A sum of squares for the Hubbard model on an open chain of four sites

The operator cᵢσ removes an electron of spin σ, with nᵢσ = c†ᵢσcᵢσ and nᵢ = nᵢ↑ + nᵢ↓. Summing over both spins, over all sites and over the bonds 1–2, 2–3, 3–4, H = −Σ t(c†ᵢσcⱼσ + h.c.) + Σ U nᵢ↑nᵢ↓. There are N particles. Enclose the lowest eigenvalue E₀ for
  (a) t = 1 on 2–3 and 3 elsewhere; U = −4; N = 5
  (b) t = 3; U = 2; N = 4

Bounds are rounded outwards (lower ones down, upper ones up). Unless stated otherwise, percentages come from the rounded numbers as printed.

(a) The aim is to write the energy as a constant plus squares A†A, whose means cannot be negative. H is unchanged by complex conjugation, ↑ ↔ ↓ and the site permutation (1 4)(2 3). Average the ground state over the group that these generate, and write ≃ between operators that then have equal means. Then H ≃ −24c†₁↑c₂↑ − 4c†₂↑c₃↑ − 8n₁↑n₁↓ − 8n₂↑n₂↓. Take
  A₁ = 3c†₃↑ + 2c†₄↑ + 2n₄↓c†₄↑
    A₁†A₁ = 13 − 9n₃↑ − 4n₄↑ + 12n₄↓ − 12n₄↑n₄↓ − (6c†₃↑c₄↑ + 6n₄↓c†₃↑c₄↑ + h.c.) ≃ 13 + 8n₁↑ − 9n₂↑ − 12c†₁↑c₂↑ − 12n₁↑n₁↓ − 12n₁↑c†₁↓c₂↓
  A₂ = 3n₁↑ − 10n₁↓ + 6n₂↓ + 8c†₁↓c₂↓ − 8c†₂↓c₁↓ (a G condition, as squares of one-body operators are called)
    A₂†A₂ = 9n₁↑ + 164n₁↓ + 100n₂↓ − 60n₁↑n₁↓ + 36n₁↑n₂↓ − 248n₁↓n₂↓ − (128c†₁↓c₂↓ + h.c.) ≃ 173n₁↑ + 100n₂↑ − 256c†₁↑c₂↑ − 60n₁↑n₁↓ − 248n₁↑n₂↑ + 36n₁↑n₂↓
  A₃ = 4 + 6n₃↑ − 10n₃↓ + 2n₄↑ − 5n₄↓ − 3c†₂↓c₃↓ + 3c†₃↓c₂↓ (a G condition)
    A₃†A₃ = 16 + 9n₂↓ + 84n₃↑ + 29n₃↓ + 20n₄↑ − 15n₄↓ − 18n₂↓n₃↓ − 120n₃↑n₃↓ + 24n₃↑n₄↑ − 60n₃↑n₄↓ − 40n₃↓n₄↑ + 100n₃↓n₄↓ − 20n₄↑n₄↓ − (30c†₂↓c₃↓ + h.c.) ≃ 16 + 5n₁↑ + 122n₂↑ − 60c†₂↑c₃↑ − 20n₁↑n₁↓ + 124n₁↑n₂↑ − 100n₁↑n₂↓ − 120n₂↑n₂↓ − 18n₂↑n₃↑
  A₄ = 2c†₁↑c†₁↓ + 3c†₁↑c†₂↓ (a Q condition, as squares of pairs c†c† are called)
    A₄†A₄ = 13 − 13n₁↑ − 4n₁↓ − 9n₂↓ + 4n₁↑n₁↓ + 9n₁↑n₂↓ − (6c†₁↓c₂↓ − 6n₁↑c†₁↓c₂↓ + h.c.) ≃ 13 − 17n₁↑ − 9n₂↑ − 12c†₁↑c₂↑ + 4n₁↑n₁↓ + 9n₁↑n₂↓ + 12n₁↑c†₁↓c₂↓
  (Σn − 5) ≃ −5 + 4n₁↑ + 4n₂↑, whose mean is 0
Let W = 18A₁†A₁ + A₂†A₂ + 2A₃†A₃ + 18A₄†A₄ − 5(Σn − 5), and compare it with the energy term by term:
operator | coefficient in W | in 30H
c†₁↑c₂↑ | 18·(−12) − 256 + 18·(−12) = −688 | −720
c†₂↑c₃↑ | 2·(−60) = −120 | −120
n₁↑n₁↓ | 18·(−12) − 60 + 2·(−20) + 18·4 = −244 | −240
n₂↑n₂↓ | 2·(−120) = −240 | −240
n₂↑ | 18·(−9) + 100 + 2·122 + 18·(−9) − 5·4 = 0 | 0
n₁↑c†₁↓c₂↓ | 18·(−12) + 18·12 = 0 | 0
n₁↑ | 18·8 + 173 + 2·5 + 18·(−17) − 5·4 = 1 | 0
n₁↑n₂↓ | 36 + 2·(−100) + 18·9 = −2 | 0
n₁↑n₂↑ | −248 + 2·124 = 0 | 0
n₂↑n₃↑ | 2·(−18) = −36 | 0
1 | 18·13 + 2·16 + 18·13 − 5·(−5) = 525 | 0
So 30H ≃ W − 525 − n₁↑ − 32c†₁↑c₂↑ + 4n₁↑n₁↓ + 2n₁↑n₂↓ + 36n₂↑n₃↑. As ⟨W⟩ ≥ 0 and products of n's have means in [0, 1] and the other terms in [−½, ½], E₀ ≥ (−525 − 1 − 16)/30 = −271/15 ≥ −18.0667.

For an upper bound, take the product (unnormalized; a ket lists its sites' occupations 0, ↑, ↓ or 2, and its own creation operators stand in the order of those sites, ↑ before ↓):
  4|20⟩ + 3|↑↓⟩ − 3|↓↑⟩ + 4|02⟩ on sites 1 and 2, with ⟨c†₁↑c₂↑⟩ = ⟨c†₁↓c₂↓⟩ = 12/25, ⟨n₁↑n₁↓⟩ = ⟨n₂↑n₂↓⟩ = 8/25
  |2↑⟩ − |↑2⟩ on sites 3 and 4, with ⟨c†₃↑c₄↑⟩ = 0, ⟨c†₃↓c₄↓⟩ = ⟨n₃↑n₃↓⟩ = ⟨n₄↑n₄↓⟩ = 1/2
The blocks are created one after another. Between two of them, hopping has mean 0, and densities are independent. This gives −12·(12/25) − 6·(1/2) = −219/25 from the hopping and −8·(8/25) − 8·(1/2) = −164/25 from the interaction. So ⟨H⟩ = −15.32.

Hence −18.0667 ≤ E₀ ≤ −15.32, a gap of 31% of the energy that the trial state gains by hopping (8.76). Numerically (uncertified) E₀ ≈ −15.9402, so the lower bound has 77% of the slack. Of the unrounded lower bound's slack in the ground state, in shares rounded to add up, the squares in turn hold 7%, 6%, 57%, 1%, and the leftover terms 29%.

(b) Average as before. Then H ≃ −24c†₁↑c₂↑ − 12c†₂↑c₃↑ + 4n₁↑n₁↓ + 4n₂↑n₂↓. Take
  A₁ = 3c₂↑ − 6c₃↑ + 5c₄↑ − n₃↓c₃↑
    A₁†A₁ = 9n₂↑ + 36n₃↑ + 25n₄↑ + 13n₃↑n₃↓ − (18c†₂↑c₃↑ − 15c†₂↑c₄↑ + 30c†₃↑c₄↑ + 3n₃↓c†₂↑c₃↑ + 5n₃↓c†₃↑c₄↑ + h.c.) ≃ 25n₁↑ + 45n₂↑ − 60c†₁↑c₂↑ + 30c†₁↑c₃↑ − 36c†₂↑c₃↑ + 13n₂↑n₂↓ − 10n₂↑c†₁↓c₂↓ − 6n₂↑c†₂↓c₃↓
  A₂ = 3c†₂↑ + 6c†₃↑ + 5c†₄↑ − n₃↓c†₃↑
    A₂†A₂ = 70 − 9n₂↑ − 36n₃↑ − 11n₃↓ − 25n₄↑ + 11n₃↑n₃↓ − (18c†₂↑c₃↑ + 15c†₂↑c₄↑ + 30c†₃↑c₄↑ − 3n₃↓c†₂↑c₃↑ − 5n₃↓c†₃↑c₄↑ + h.c.) ≃ 70 − 25n₁↑ − 56n₂↑ − 60c†₁↑c₂↑ − 30c†₁↑c₃↑ − 36c†₂↑c₃↑ + 11n₂↑n₂↓ + 10n₂↑c†₁↓c₂↓ + 6n₂↑c†₂↓c₃↓
  A₃ = 5 − 4n₄↑ − 3c†₃↓c₄↓ − 4c†₄↓c₃↓ + 7n₄↑n₄↓
    A₃†A₃ = 25 + 16n₃↓ − 24n₄↑ + 9n₄↓ − 25n₃↓n₄↓ + 63n₄↑n₄↓ − (35c†₃↓c₄↓ + h.c.) ≃ 25 − 15n₁↑ + 16n₂↑ − 70c†₁↑c₂↑ + 63n₁↑n₁↓ − 25n₁↑n₂↑
  (Σn − 4) ≃ −4 + 4n₁↑ + 4n₂↑, whose mean is 0
Let W = 3A₁†A₁ + 3A₂†A₂ + A₃†A₃ + 4(Σn − 4):
operator | in W | in 18H
c†₁↑c₂↑ | 3·(−60) + 3·(−60) − 70 = −430 | −432
c†₂↑c₃↑ | 3·(−36) + 3·(−36) = −216 | −216
n₁↑n₁↓ | 63 | 72
n₂↑n₂↓ | 3·13 + 3·11 = 72 | 72
n₂↑ | 3·45 + 3·(−56) + 16 + 4·4 = −1 | 0
c†₁↑c₃↑ | 3·30 + 3·(−30) = 0 | 0
n₂↑c†₂↓c₃↓ | 3·(−6) + 3·6 = 0 | 0
n₁↑ | 3·25 + 3·(−25) − 15 + 4·4 = 1 | 0
n₂↑c†₁↓c₂↓ | 3·(−10) + 3·10 = 0 | 0
n₁↑n₂↑ | −25 | 0
1 | 3·70 + 25 + 4·(−4) = 219 | 0
So 18H ≃ W − 219 − n₁↑ + n₂↑ − 2c†₁↑c₂↑ + 9n₁↑n₁↓ + 25n₁↑n₂↑. Thus E₀ ≥ (−219 − 1 − 1)/18 = −221/18 ≥ −12.2778.

For an upper bound, fill the orthogonal orbitals (4, 4, 1, −1) and (−1, 1, 4, 4) with both spins. Then γᵢⱼ = ⟨c†ᵢcⱼ⟩ for one spin is the sum of vᵢvⱼ/|v|² over the orbitals v, so γ₁₁ = γ₂₂ = γ₃₃ = γ₄₄ = 1/2, γ₁₂ = γ₃₄ = 15/34, γ₂₃ = 4/17. By Wick's theorem, ⟨nᵢnⱼ⟩ = γᵢᵢγⱼⱼ − γᵢⱼ², without the last term for opposite spins, so ⟨n₁↑n₁↓⟩ = ⟨n₂↑n₂↓⟩ = ⟨n₃↑n₃↓⟩ = ⟨n₄↑n₄↓⟩ = 1/4. This gives −24·(15/34) − 12·(4/17) = −228/17 from the hopping and 8·(1/4) = 2 from the interaction. So ⟨H⟩ = −194/17 ≤ −11.4117.

Hence −12.2778 ≤ E₀ ≤ −11.4117, a gap of 6.5% of the energy that the trial state gains by hopping (13.412). Numerically E₀ ≈ −11.5546, so the lower bound has 84% of the slack. The squares hold 11%, 6%, 50%, and the leftover terms 33%.